Frustrated array of π junctions on the face-centred cubic lattice: moment bootstrap

On the infinite face-centred cubic lattice, each site has a phase θ and an integer charge n = −i∂/∂θ. A site has 12 neighbours. With θ_ij = θ_i − θ_j,
H = ½ Σ n_i² + 0.05 Σ_⟨ij⟩ cos θ_ij.
Bound the ground-state energy per site, e.

Bounds and proved ranges are rounded outwards (lower ends down, upper ends up). Gaps come from the rounded bounds.

A first lower bound is an uncertainty relation. Let C + iS = −0.05 Σ_j exp i(θ − θ_j) around a site, so that C² + S² ≤ 0.36. For A = n − i(2/3)S, A†A ≥ 0 reads n² ≥ (2/3)C − (4/9)S². A site's energy is at least ½n² − ½C ≥ (2/9)C² − (1/6)C − 0.08, so e ≥ −0.11125.

Trial states give the upper bounds 0 from mean-field theory, which has n = 0; −0.00170 from a product of clusters of 4 sites.

The bootstrap works with the moments of a large periodic lattice's ground state, which stays a ground state when averaged over the space group, complex conjugation, the global phase and (θ, n) → (−θ, −n). Let 1 be a neighbour of site 0, with a prime for another such neighbour, and average over the choices. Products are Weyl-ordered. Then
e = ½⟨n²⟩ + 0.3⟨cos(θ₀ − θ₁)⟩.
Minimizing this under constraints that the ground state obeys gives a lower bound. For any operators O, the matrix ⟨O†O′⟩ is positive (positivity), and ⟨[H, O]⟩ = 0 (stationarity). As no O can lower the energy, the matrix G(O, O′) = ½⟨O†[H, O′] + O′†[H, O]⟩ is positive too (stability). For example,
⟨[H, n₀ exp i(θ₀ − θ₁)]⟩ = 0.025 + 0.275⟨cos(θ₁ − θ₁′)⟩ − ⟨n₀n₁ cos(θ₀ − θ₁)⟩ + ⟨n₀² cos(θ₀ − θ₁)⟩ − 0.025⟨cos(2θ₀ − 2θ₁)⟩ − 0.275⟨cos(2θ₀ − θ₁ − θ₁′)⟩ = 0
G(n, n) = −0.3⟨cos(θ₀ − θ₁)⟩
G(exp(iθ), exp(iθ)) = 1/2
G(n exp(iθ), n exp(iθ)) = 1/8 + (3/2)⟨n²⟩ − 0.3⟨cos(θ₀ − θ₁)⟩
G(exp(iθ), n exp(iθ)) = 1/4 + ⟨n²⟩

The first rung is positivity for the operators 1, n₀, and n_j and exp ±iθ_0j for the 12 neighbours j of site 0. Later rungs add stationarity and stability, which grow with the moments in use, and these groups of operators (not counting any that the first rung has):
phases (13 operators): exp iθ within one step
doubles (24 operators): exp 2iθ_ij on bonds at site 0
kicks (74 operators): exp iθ_i times 1, n_i, n_j or exp iθ_ij on the same bonds
currents (48 operators): n_i exp ±iθ_ij there
Each dual certificate is checked in interval arithmetic. Its residual is controlled by a priori bounds from ⟨n²⟩ ≤ 0.61, which holds because e is at most the energy of n = 0.

Each row keeps the earlier constraints. Where there was a choice, the first column shows the gap that each candidate would leave, and the best was taken. Gaps to −0.00170 are relative to the best trial state's gain over the state n = 0, which is 0.00170.
gap if added | added | moments | largest matrix | e ≥ | gap | seconds (other candidates excluded)
– | first rung | 14 | 38 | −0.02859 | 1582% | 0.02
phases 1582%, doubles 1582%, kicks 448%, currents 451%, stationarity 1582%, stability 1582% | kicks | 44 | 74 | −0.00932 | 448% | 0.09
phases 448%, doubles 448%, currents 448%, stationarity 433%, stability 447% | stationarity | 44 | 74 | −0.00906 | 433% | 0.1
phases 433%, doubles 433%, currents 424%, stability 401% | stability | 258 | 74 | −0.00852 | 401% | 0.8
phases 401%, doubles 398%, currents 379% | currents | 258 | 86 | −0.00814 | 379% | 2
phases 379%, doubles 378% | doubles | 354 | 110 | −0.00812 | 378% | 4
– | phases | 354 | 110 | −0.00812 | 378% | 3
The last rung has 34 stationarity equations. Its gap is 424% without stability, 412% without stationarity, 398% without currents, 391% without kicks, 379% without doubles and still 378% without phases.

Some optimal moments of the first and last rungs follow. They are uncertified, and quantities at an optimum use their unrounded values. Extremizing a moment on the last rung, with the energy held below the best trial state's, proves a range for it. A dash marks a first-rung moment that isn't in e.
moment | first rung | last rung | proved range
⟨n²⟩ | 0.034 | 0.019 | 0.008 to 0.054
⟨cos(θ₀ − θ₁)⟩ | −0.151 | −0.059 | −0.095 to −0.032
⟨n₀n₁⟩ | – | −0.002 | −0.011 to 0.015
⟨cos(2θ₀ − 2θ₁)⟩ | – | 0.001 | −0.023 to 0.023
At the last optimum, G(exp(iθ), n exp(iθ))² ≤ G(exp(iθ), exp(iθ)) G(n exp(iθ), n exp(iθ)) reads 0.269² ≤ 0.500 × 0.171. In all, −0.00812 ≤ e ≤ −0.00170. Fitted to the last rung's moments, the operator A ≈ n₀ + 0.054i Σ_j sin θ_0j − 0.0005i Σ_j sin 2θ_0j has ⟨A†A⟩ = 0.000042 before rounding, against 0.019 for its first term alone, so its square is a nearly tight constraint.

With kicks, stationarity, stability, currents and doubles added, at other Josephson couplings:
factor | e ≥ | trial state's e | ⟨n²⟩
1/4 | −0.00046 | −0.00011 | 0.0008 to 0.0020
1/2 | −0.0019 | −0.0004 | 0.0029 to 0.0099
2 | −0.036 | −0.006 | 0.02 to 0.20
4 | −0.126 | −0.041 | 0.04 to 0.46